Delsarte–Yudin bounds for 31 pure states on ℂP³ with the flat-topped repulsion exp(−(r/0.8)⁴)

N = 31 pure states of a system with 4 levels act as classical particles. Unit vectors x and y have the distance r = √(1 − |⟨x,y⟩|²). The energy E sums exp(−(r/0.8)⁴) over all 465 pairs, and E₀ is its minimum. Particles may coincide.

Bounds are rounded outwards (lower ones down, upper ones up). Gaps and the slack on the trial come from the printed bounds.

Write exp(−(r/0.8)⁴) as f(t), with t = |⟨x,y⟩|². The zonal polynomials of ℂP³ are P₁ = (4t − 1)/3, P₂ = (15t² − 10t + 1)/6, P₃ = (56t³ − 63t² + 18t − 1)/10, P₄ = (210t⁴ − 336t³ + 168t² − 28t + 1)/15, P₅ = (792t⁵ − 1650t⁴ + 1200t³ − 360t² + 40t − 1)/21, … By the addition theorem, each structure factor S_k = 1 + (2/31) Σ_pairs P_k(t) is a sum of squares. For h = Σ c_k P_k,
E = 480.5 c₀ − 15.5 h(1) + Σ_pairs (f − h) + 15.5 Σ_(k≥1) c_k S_k,
so E₀ ≥ 480.5 c₀ − 15.5 h(1) if h ≤ f and c₁, c₂, … ≥ 0. Numerically f = 0.286 + 0.758 P₁ + 0.241 P₂ − 0.208 P₃ − 0.101 P₄ + 0.0127 P₅ + 0.0124 P₆ + … The negative P₃ term rules out h = f.

Linear programs find h, and interval arithmetic proves h ≤ f. The dual optimum (uncertified) gives a particle w partners at each contact point t, and its first negative S_k shows the least degree worth trying next.
degree | t (w) with w ≥ 0.01 | f(t) | lower bound | next S_k ≤ −0.002 (k ≤ 14) | seconds
1 | 0.225 (30) | 0.231 | 107.30 | S₂ = −1.5 | 0.05
2 | 0.2 (29.1), 1 (0.94) | 0.21, 1 | 108.954 | – | 0.04

The best of 300 descents puts the particles on 16 sites, to within r = 0.02: 15 sites holding 2 and 1 site holding 1. Between sites t runs from 0.177 to 0.217. Its S_k start 0.0029, 0.057, 3.5, 1.5, 1.7, 2.4. Its verified energy gives 108.954 ≤ E₀ ≤ 109.113. Random positions average 132.78, so the correlation energy (the amount that the upper bound saves) is 23.67. Relative to the correlation energy, the gap is 7.7% at degree 1 and 0.67% at 2.

A short certificate is exactly
h = 0.25899 + 0.6564 P₁ + 0.0846 P₂,
with h ≤ f proved on 9 subintervals. It has h(1) = 0.99999 against f(1) = 1, so E₀ ≥ 108.944. Its slack on the trial is 0.169. From unrounded values, the S_k supply 62.3% of that, including S₁ (17.8%) and S₂ (44.5%). The table shares out the rest, assigning the trial's pairs to the nearest local minimum of f − h.
t | P₁, P₂ | f | h | pairs | share of slack
0.2 | −0.067, −0.067 | 0.20961 | 0.20959 | 450 | 37.6%
1 | 1, 1 | 1.00000 | 0.99999 | 15 | 0.1%

The same h gives E₀ ≥ 0.129495N² − 0.499995N for every N.
N | lower | trial's sites × occupancy | upper
29 | 94.405 | 13×2 + 3×1 | 94.811
30 | 101.545 | 14×2 + 2×1 | 101.846
31 | 108.944 | 15×2 + 1×1 | 109.113
32 | 116.6030 | 16×2 | 116.6135
33 | 124.520 | 1×3 + 15×2 | 124.713

Must particles come close? If all pairs have r ≥ r₀, h ≤ f is only needed there, and degree 14 gives E ≥ 108.961 for r₀ = 0.02, E ≥ 108.996 for r₀ = 0.05 and E ≥ 109.123 for r₀ = 0.1. The last exceeds the upper bound, so every ground state has a pair with r < 0.1.